Gap of a frustration-free condensate with 4 modes

N bosons with annihilators a, b, c, d have the Hamiltonian H/N, where H = 2B₁†B₁ + B₂†B₂ + 2B₃†B₃ + 3B₄†B₄ + 2B₅†B₅ + 3B₆†B₆ and
B₁ = a² − b²
B₂ = ab − b²
B₃ = ac − bc
B₄ = ad − bd
B₅ = ad − c²
B₆ = bd − c²
Bound the least nonzero level Δ as N → ∞.

All bounds are rounded outwards (lower ones down, upper ones up). The percentage width comes from the printed bounds.

H is a sum of positive terms hᵢⱼ, one for each pair of particles. On monomials in the creation operators it acts by differentiation, and is an integer matrix. It conserves n(c) + 2n(d). Two particles: H = [[4,0,−4], [0,1,−2], [−4,−1,6]] on a²,ab,b²; H = [[2,−2], [−2,2]] on ac,bc; H = [[5,−3,−4], [−3,6,−6], [−2,−3,10]] on ad,bd,c²; and H = 0 on any other pair. So a pair term has norm at most 12.792.

Upper bounds. A condensate φ on which every B vanishes has zero energy. Move one boson to an eigenvector of the weighted sum of ∇B∇Bᵀ/|φ|². That state is an eigenstate of H/N up to an error of order 1/√N, so each nonzero eigenvalue x is at least Δ. A search for condensates with low x gave these examples. By amplitudes a:b:c:d,
0:0:0:1 has [[5,−3,0,0], [−3,6,0,0], [0,0,0,0], [0,0,0,0]], x²(x² − 11x + 21) = 0, so Δ ≤ (11 − √37)/2 ≤ 2.45862.
1:1:0:0 has [[9,−9,0,0], [−9,9,0,0], [0,0,0,0], [0,0,0,5]]/2, x²(2x − 5)(x − 9) = 0, so Δ ≤ 5/2.
36:36:6:1 has [[11741,−11739,−24,72], [−11739,11742,−36,108], [−24,−36,720,−2160], [72,108,−2160,6480]]/2629, so Δ ≤ 2.740.
1:1:1:1 has [[16,−14,−4,2], [−14,17,−6,3], [−4,−6,20,−10], [2,3,−10,5]]/4, x²(4x² − 58x + 209) = 0, so Δ ≤ (29 − √5)/4 ≤ 6.691.
1:1:2:4 has [[97,−65,−32,8], [−65,113,−48,12], [−32,−48,80,−20], [8,12,−20,5]]/22, x²(242x² − 3245x + 10525) = 0, so Δ ≤ 5.497.

Lower bounds. H² sums products of pair terms that coincide (≥ 0), share one particle (T) or are disjoint (R ≥ 0). If T + tR ≥ κH for n particles and some fixed t, averaging over the n-subsets of N particles gives T + tR(n − 3)/(N − 3) ≥ κH(N − 2)/(n − 2). For large N the left side is at most H², so Δ ≥ κ/(n − 2). For n = 3, κ is the least generalized eigenvalue away from the zero mode. On the classes of connected states on which H acts:
a³,a²b,ab²,b³: H = [[12,0,−4,0], [0,6,−2,−12], [−12,−2,8,−6], [0,−4,−2,18]], T = [[96,0,−40,24], [0,50,2,−156], [−120,2,68,−90], [24,−52,−30,222]], 5κ³ − 122κ² + 881κ − 1792 = 0, κ = 3.447
a²c,abc,b²c: H = [[8,−2,−4], [−4,5,−6], [−4,−3,10]], T = [[40,−10,−20], [−20,32,−44], [−20,−22,64]], (κ − 5)(4κ − 27) = 0, κ = 5
a²d,abd,ac²,b²d,bc²: H = [[14,−3,−4,−4,0], [−6,12,−6,−8,−4], [−4,−3,14,0,−4], [−4,−4,0,18,−6], [0,−2,−4,−6,14]], T = [[130,−33,−52,−64,52], [−66,112,−32,−136,10], [−52,−16,104,64,−84], [−64,−68,64,228,−92], [52,5,−84,−92,114]], 1950κ⁴ − 66329κ³ + 758855κ² − 3343702κ + 4524376 = 0, κ = 2.425
acd,bcd,c³: H = [[7,−5,−12], [−5,8,−18], [−2,−3,30]], T = [[48,−10,−228], [−10,72,−372], [−38,−62,600]], 31κ² − 788κ + 3356 = 0, κ = 5.411
ad²,bd²,c²d: H = [[10,−6,−4], [−6,12,−6], [−4,−6,10]], T = [[68,−66,−2], [−66,90,−24], [−2,−24,26]], κ² − 11κ + 21 = 0, κ = (11 − √37)/2
So Δ ≥ 2.42.
For n = 4, t = 1, κ is the least generalized eigenvalue away from the zero mode. On the worst classes of connected states on which H acts:
a⁴,a³b,a²b²,ab³,b⁴: H = [[24,0,−4,0,0], [0,15,−2,−12,0], [−24,−3,14,−6,−24], [0,−12,−4,21,−12], [0,0,−4,−3,36]], T + R = [[480,0,−112,24,96], [0,270,−12,−300,192], [−672,−18,320,−72,−888], [96,−300,−48,474,−504], [96,48,−148,−126,1104]], 26κ⁴ − 2133κ³ + 61608κ² − 733604κ + 2968656 = 0, κ = 8.621
a³d,a²bd,a²c²,ab²d,abc²,b³d,b²c²: H = [[27,−3,−4,−4,0,0,0], [−9,22,−6,−8,−4,−12,0], [−6,−3,22,0,−4,0,−4], [−12,−8,0,25,−6,−15,−4], [0,−4,−8,−6,19,0,−10], [0,−4,0,−5,0,36,−6], [0,0,−4,−2,−5,−9,24]], T + R = [[606,−90,−136,−144,52,96,32], [−270,472,−112,−208,−50,−456,168], [−204,−56,384,80,−120,72,−104], [−432,−208,160,628,−128,−678,−4], [156,−50,−240,−128,334,228,−328], [96,−152,48,−226,76,1122,−256], [48,84,−104,−2,−164,−384,492]], κ = 4.902
a²d²,abd²,ac²d,b²d²,bc²d,c⁴: H = [[24,−6,−4,−4,0,0], [−12,23,−6,−14,−4,0], [−8,−6,19,0,−7,−24], [−4,−7,0,30,−6,0], [0,−4,−7,−12,20,−36], [0,0,−2,0,−3,60]], T + R = [[496,−192,−94,−92,76,96], [−384,538,−92,−548,−4,288], [−188,−92,342,200,−140,−1392], [−92,−274,100,780,−188,216], [152,−4,−140,−376,440,−2208], [16,24,−116,36,−184,3000]], κ = 6.795
ad³,bd³,c²d²: H = [[15,−9,−4], [−9,18,−6], [−6,−9,10]], T + R = [[204,−198,−4], [−198,270,−48], [−6,−72,52]], κ² − 22κ + 84 = 0, κ = 11 − √37
So Δ ≥ 2.45.

Lower bounds on Δ as n grows. Knabe's version uses only the n-particle gap ε and the pair term's norm, and the other columns are κ/(n − 2):
n | largest matrix | gap ε of H ≥ | Knabe (ε − 12.792)/(n − 2) | t = 0 | t = 1 | t = 100 | seconds
3 | 5 | 5.173 | none | 2.424 | 2.424 | 2.424 | 0.05
4 | 7 | 10.34 | none | 2.446 | 2.4511 | 2.4573 | 0.07
5 | 9 | 17.24 | 1.48 | 2.4565 | 2.45861 | 2.45861 | 0.07
7 | 15 | 24.43 | 2.3276 | 2.45861 | 2.45861 | 2.45861 | 0.1
10 | 26 | 31.84 | 2.381 | 2.45861 | 2.45861 | 2.45861 | 0.2
15 | 51 | 44.15 | 2.41 | 2.45861 | 2.45861 | 2.45861 | 0.4
25 | 126 | 68.75 | 2.43 | 2.45861 | 2.45861 | 2.45861 | 2

So 2.45861 ≤ Δ ≤ 2.45862, a width of under 0.001% of the upper bound. A worst state (uncertified) at n = 25, t = 100 has mean composition 2:1:1:96%, against 0:0:0:100% for the best condensate above.